Five particles with a power-law potential in two dimensions: the lowest level of each permutation symmetry

Five particles of equal mass move in the two-dimensional continuum at zero total momentum, with H = Σpᵢ²/2m + Σv(rᵢⱼ) over 10 pairs and v(r) = r³. Units are ħ = m = 1. Functions of their positions are sorted by Young diagrams, from the symmetric [5] to the antisymmetric [1,1,1,1,1]. Bound the bottom E of the spectrum for each diagram. Which orderings follow?

Bounds and ranges are rounded outwards (lower ends down, upper ends up). Gaps come from the printed numbers.

Pairs. At zero total momentum H is the sum over pairs of ap² + v with a = 2/5 (Hall–Post), so an even pair is above that operator's lowest even level, and an odd pair above its lowest odd one. These are at least 1.262 and 2.764. On average, even pairs outnumber odd ones by the diagram's content, Σ(column − row).
Stars. H is also half the sum, over each choice of a central particle, of the others moving independently around it in ap² + v with a = 1/4 (Lévy-Leblond). They must fill its levels as if each column of the diagram were one kind of fermion. Let Fₙ be the sum of the lowest n states; labels such as 1p count the levels within a partial wave. A column of length n then contributes [(5 − n)Fₙ + nFₙ₋₁]/2. The lowest states are at or above 0.952 (1s), 2.084 (1p ×2) and 3.328 (1d ×2).
diagram | content | even, odd pairs | pairs: E ≥
[5] | 10 | 10, 0 | 12.62
[4,1] | 5 | 7.5, 2.5 | 16.37
[3,2] | 2 | 6, 4 | 18.62
[3,1,1] | 0 | 5, 5 | 20.13
[2,2,1] | −2 | 4, 6 | 21.63
[2,1,1,1] | −5 | 2.5, 7.5 | 23.88
[1,1,1,1,1] | −10 | 0, 10 | 27.64
Stars beat pairs for none of these; for [1,1,1,1,1] they give 2.5 F₄ ≥ 21.12.

Upper bounds come from one determinant for each column, a product that has exactly that symmetry because the columns fill nested sets of oscillator orbitals, the lowest being exp(−r²/2s), filled in the order x, y, xx, xy, …. With Q quanta, their internal kinetic energy is (Q + 4)/2s, and their potential energy is a sum of Talmi integrals Iₖ, the means of v in the densities r²ᵏ exp(−r²/2s). As v is convex in r², any tangent α + λr² lies below it, and that solvable problem bounds E from the same side (envelope theory). The gap to the best lower bound is relative to the trial state's kinetic energy.
diagram | Q | ⟨V⟩ | s | E ≤ | envelope: E ≥ | gap
[5] | 0 | 10I₀ | 0.263 | 12.68 | 11.31 | 0.79%
[4,1] | 1 | (15/2)I₀ + (5/2)I₁ | 0.253 | 16.47 | 14.78 | 1.0%
[3,2] | 2 | (23/4)I₀ + (7/2)I₁ + (3/4)I₂ | 0.246 | 20.36 | 18.40 | 14%
[3,1,1] | 2 | 5I₀ + 5I₁ | 0.247 | 20.23 | 18.40 | 0.82%
[2,2,1] | 3 | (7/2)I₀ + (11/2)I₁ + I₂ | 0.242 | 24.15 | 22.13 | 14%
[2,1,1,1] | 4 | (19/8)I₀ + (15/2)I₁ − (17/8)I₂ + (9/4)I₃ | 0.235 | 28.42 | 25.98 | 14%
[1,1,1,1,1] | 6 | (79/8)I₁ − (19/4)I₂ + (39/8)I₃ | 0.228 | 36.63 | 33.96 | 12%

What follows. The bounds order 20 of the 21 pairs of diagrams, through chains of these steps: [5] is below [4,1]; [4,1] is below [3,2] and [3,1,1]; [3,2] and [3,1,1] are below [2,2,1]; [2,2,1] is below [2,1,1,1]; [2,1,1,1] is below [1,1,1,1,1]. The step from [5] to [4,1] costs between 3.69 and 3.85.